Building a superpotential for a Molière-type screened nucleus, one function at a time

In the continuum in three dimensions, H = −½∇² + V(r) in atomic units, with V(r) = −50(0.35e^(−r) + 0.55e^(−4r) + 0.1e^(−20r))/r. Bound the lowest level E with ℓ = 0 and with ℓ = 1 by factorizing H. Errors are relative to the binding energy.

Bounds are rounded outwards (lower ones down, upper ones up). Errors come from the printed numbers, unless stated otherwise.

For ℓ = 0 and any φ(r), let A = d/dr − 1/r + φ. On reduced radial functions H = ½A†A + L, where L = V + ½(φ′ + 2φ/r − φ²), so E ≥ inf L (Barta), as A†A ≥ 0. If the solution of Au = 0 has a finite norm and energy, it gives the upper bound ⟨L⟩. Maximizing inf L is a convex problem. Of 27 candidate terms, each step adds the one that does best and can be rounded and proved in interval arithmetic, with near ties going to the shorter formula. A few of the others, picked by rank, are compared with it, using unrounded and uncertified optima. The tables give each step's bounds, L at a few radii, and the time to round and prove the lower bound. Errors are measured from the middle of the node count's interval.

1. Alone, a constant leaves an error of 19%. Using 1/(0.1 + r) instead would make it about the same, and using e^(−10r) instead would make it 1.2 times as large. With φ = 50, L = 50/r − 1250 − 17.5e^(−r)/r − 27.5e^(−4r)/r − 5e^(−20r)/r ≥ −1250, tightest at r = ∞. Here u = r exp(−50r).
2. Adding 1/(0.1 + r) removes 96% of the error. That gain would be 99% as large with e^(−10r), 56% with 1/r and under 1% with r e^(−400r²). With φ = 46 + 0.44/(0.1 + r), L = 46/r − 1058 + 0.44/(r(0.1 + r)) − 20.24/(0.1 + r) − 0.3168/(0.1 + r)² − 17.5e^(−r)/r − 27.5e^(−4r)/r − 5e^(−20r)/r ≥ −1060, tightest at r ≈ 0.019. Here u = r (0.1 + r)^(−0.44) exp(−46r).
3. Adding e^(−20r) removes 98% of the error. That gain would be 99.6% as large with r e^(−10r), 92% with r e^(−100r²) and under 1% with 1/r. With φ = 45.8 + 0.62/(0.1 + r) − 1.984e^(−20r), L = 45.8/r − 1048.82 + 0.62/(r(0.1 + r)) − 28.396/(0.1 + r) − 0.5022/(0.1 + r)² − 17.5e^(−r)/r − 27.5e^(−4r)/r − 6.984e^(−20r)/r + 110.7072e^(−20r) + 1.23008e^(−20r)/(0.1 + r) − 1.968128e^(−40r) ≥ −1052.93, tightest at r ≈ 0.011 and 0.046.
4. Adding r e^(−2500r²) removes 62% of the error. That gain would be 95% as large with r/√(0.0025 + r²). With φ = 45.88 + 0.6047/(0.1 + r) − 1.922e^(−20r) + 0.66r e^(−2500r²), φ′ = −60.47/(1 + 10r)² + 38.44e^(−20r) + (0.66 − 3300r²)e^(−2500r²) and L ≥ −1052.842, tightest at r ≈ 0.022 and 0.050.

A validated node count gives −1052.78846 < E < −1052.78845.
step | lower | error | upper | error | L(0.003) | L(0.013) | L(0.027) | L(0.048) | L(0.09) | time
1 | −1250 | 19% | −1052.63 | 0.015% | −1026 | −1037 | −1051 | −1069 | −1095 | 10 ms
2 | −1060 | 0.68% | −1052.770 | 0.0018% | −969.9 | −1057.5 | −1058.0 | −1049.2 | −1036.5 | 50 ms
3 | −1052.93 | 0.013% | −1052.788394 | 5.8×10⁻⁶% | −1050.56 | −1052.92 | −1052.82 | −1052.93 | −1051.44 | 0.1 s
4 | −1052.842 | 0.0051% | −1052.788413 | 4.0×10⁻⁶% | −1052.441 | −1052.819 | −1052.830 | −1052.840 | −1051.69 | 0.3 s

Refitting without one term multiplies the final unrounded error by 190 (a constant), 460 (1/(0.1 + r)), 96 (e^(−20r)) and 2.7 (r e^(−2500r²)). At step 3 the dual optimum (uncertified), the lowest-energy distribution that these terms can't rule out, puts probabilities 0.475 and 0.525 at r ≈ 0.0124 and 0.0471. Its ⟨r⟩ ≈ 0.0306 and ⟨V⟩ ≈ −2280 compare with the true 0.0304 and −2280.

For ℓ = 1, L = V + ½(φ′ + 4φ/r − φ²).

1. Alone, 1/(0.5 + r) leaves an error of 8.4%. Using e^(−2r) instead would make it 1.3 times as large, and using 1/√r instead would make it 6.0 times as large. With φ = 13.6/(0.5 + r), L = 27.2/(r(0.5 + r)) − 99.28/(0.5 + r)² − 17.5e^(−r)/r − 27.5e^(−4r)/r − 5e^(−20r)/r ≥ −174, tightest at r ≈ 0.085. Here u = r² (0.5 + r)^(−13.6).
2. Adding r/√(0.25 + r²) removes 97% of the error. That gain would be 96% as large with r/(0.25 + r²). With φ = 12.5/(0.5 + r) + 11.34r/√(0.25 + r²), L = 28.35/√(0.25 + r²) + 25/(r(0.5 + r)) − 64.2978r²/(0.25 + r²) − 141.75r/((0.5 + r)√(0.25 + r²)) − 84.375/(0.5 + r)² − 5.67r²/(0.25 + r²)^(3/2) − 17.5e^(−r)/r − 27.5e^(−4r)/r − 5e^(−20r)/r ≥ −160.8, tightest at r ≈ 0.099. Here u = r² (0.5 + r)^(−25/2) exp(−11.34√(0.25 + r²)).
3. Adding r/(0.0025 + r²) removes 66% of the error. That gain would be 83% as large with r e^(−20r). With φ = 12.6/(0.5 + r) + 11.193r/√(0.25 + r²) − 0.0193r/(0.0025 + r²), φ′ = −50.4/(1 + 2r)² + 22.386/(1 + 4r²)^(3/2) + 7.72(1 + 20r)(20r − 1)/(1 + 400r²)² and L ≥ −160.57, tightest at r ≈ 0.054 and 0.32.

A validated node count gives −160.449991 < E < −160.449990.
step | lower | error | upper | error | L(0.02) | L(0.06) | L(0.1) | L(0.16) | L(0.3) | time
1 | −174 | 8.4% | −159.2 | 0.78% | −46 | −167 | −172 | −155 | −113 | 30 ms
2 | −160.8 | 0.22% | −160.44964 | 0.00022% | −157.09 | −160.26 | −160.79 | −160.49 | −160.67 | 90 ms
3 | −160.57 | 0.075% | −160.44988 | 0.000069% | −155.81 | −160.56 | −160.56 | −160.42 | −160.55 | 0.2 s

At step 3 the dual optimum (uncertified), the lowest-energy distribution that these terms can't rule out, puts probabilities 0.2709, 0.6130 and 0.1161 at r ≈ 0.05267, 0.1016 and 0.3089. Its ⟨r⟩ ≈ 0.112 and ⟨V⟩ ≈ −427 compare with the true 0.110 and −425.

These factorizations alone put the excitation energy between 892.21 and 892.40.